Barta's bound for the XXZ model on an 18-site fragment of the kagome lattice

For 18 spins 1/2, H = Σ (−SᵢˣSⱼˣ − SᵢʸSⱼʸ + 2 SᵢᶻSⱼᶻ) over 26 bonds: the path 14–15–…–18, 1–3, 1–4, 2–5, 2–6, 3–4, 4–5, 4–7, 5–6, 5–7, 7–9, 7–10, 8–9, 8–12, 9–10, 9–12, 10–11, 10–13, 11–13, 12–14, 12–15, 13–16, 13–17. Bound the lowest energy E with total Sᶻ = 0, and the step from E to the lowest energy with Sᶻ = 1.

Bounds are rounded outwards (lower ones down, upper ones up) unless marked “about”, and the stars' minima are rounded down. Errors and the step's range come from the printed bounds.

Every exchange element is −1/2, though the graph has odd loops, so E ≥ min Hψ/ψ for any ψ > 0 on the 48,620 configurations with 9 spins down. If a counts antiparallel bonds, ψ = 1 has Hψ/ψ = 13 − 1.5a. As a is at most 18 and averages 26×2×9×9/(18×17) = 234/17, −14 ≤ E ≤ −7.647.

Take ψ = tᵃ with t = 1.41. Exchanging an antiparallel bond's spins adds −½t^(the change in a) to the diagonal energy. The worst configuration at each a:
a | configurations | down spins of the worst | Hψ/ψ
18 | 2376 | {1,2,4,7,8,11,14,16,17} | −5 − ½(12 + 3t⁻¹ + 3t⁻²) ≥ −12.819
17 | 3810 | {1,2,4,9,10,12,13,14,17} | −4 − ½(3t + 12 + 2t⁻²) ≥ −12.618
16 | 6136 | {1,4,5,7,8,11,14,16,17} | −3 − ½(5t² + 7 + 3t⁻¹ + t⁻²) ≥ −12.786
15 | 7614 | {1,2,3,6,9,10,12,13,17} | −2 − ½(6t² + 2t + 6 + t⁻²) ≥ −12.626
14 | 7560 | {1,4,5,7,8,13,14,16,17} | −1 − ½(9t² + 4 + t⁻¹) ≥ −12.302
13 | 7220 | {1,2,3,6,8,9,12,13,17} | −½(t⁴ + t³ + 6t² + 4 + t⁻¹) ≥ −11.697
12 | 5378 | {1,2,3,8,9,12,13,16,17} | 1 − ½(t⁴ + 9t² + t + 1) ≥ −11.128
11 | 3802 | {1,2,3,6,10,11,13,14,15} | 2 − ½(2t⁴ + t³ + 5t² + 2t + 1) ≥ −10.235
10 | 2370 | {4,5,7,10,11,13,14,15,16} | 3 − ½(2t⁴ + 2t³ + 6t²) ≥ −9.721
9 | 1308 | {1,3,4,8,12,13,15,16,17} | 4 − ½(3t⁴ + 4t² + t + 1) ≥ −7.111
8 | 648 | {1,3,4,7,9,10,13,16,17} | 5 − ½(4t⁴ + 4t²) ≥ −6.882
7 | 250 | {1,3,4,7,9,10,12,14,15} | 6 − ½(4t⁴ + 3t²) ≥ −4.888
6 | 120 | {1…6,13,16,17} | 7 − ½(4t⁴ + 2t²) ≥ −2.894
5 | 20 | {1…6,12,14,15} | 8 − ½(4t⁴ + t²) ≥ −0.900
4 | 8 | {8…16} | 9 − ½(2t⁴ + t³ + t²) ≥ 2.651
So E ≥ −12.819. Raising t worsens the row a = 16, and lowering it a = 18. Numerically, those values of a hold 15% and 58% of the true state's weight.

For comparison, a star of d bonds with Sᶻ = m has its lowest level at −Δ/4 − ½√((d+1)²/4 + (Δ² − 1)m²) if |m| ≤ (d − 1)/2, where Δ = 2 is the zz coupling. Its polarized states, at Δd/4, lie higher. H is half the sum of the stars of 1, 2, 3 and 4 bonds around every site, with the minima −0.5 − 2/4, −0.5 − ½√(1.5² + 3×0.5²), −0.5 − ½√(2² + 3×1²) and −0.5 − ½√(2.5² + 3×1.5²), so E ≥ ½(−1 − 7×1.367 − 3×1.823 − 7×2.303) = −16.0795.

The eigenvector certifies −11.52286 ≤ E ≤ −11.52285. Barta's and Rayleigh's bounds, each optimized, with parameters counted after symmetry and errors relative to that upper end:
  tᵃ (1 parameter, 0.1 s): −12.811 (11%) and −11.137 (3.3%)
  a factor per bond (21 parameters, 0.4 s): −12.148 (5.4%) and −11.385 (1.2%)
  + pairs at distance 2 (47 parameters, 1 s): −11.855 (2.9%) and −11.481 (0.36%)
  + all pairs (81 parameters, 7 s): −11.727 (1.8%) and −11.5173 (0.048%)
Rayleigh's best t is about 1.735, and at its unrounded value Barta's bound is about −20.4.

With 8 spins down, such functions give [−11.624, −11.3386]. So by them alone the step lies between −11.624 + 11.5173 = −0.1067 and −11.3386 + 11.727 = 0.3884, which doesn't even show its sign. That sector's eigenvector certifies [−11.34674, −11.34673], and the two eigenvectors narrow the difference to [0.17611, 0.17613].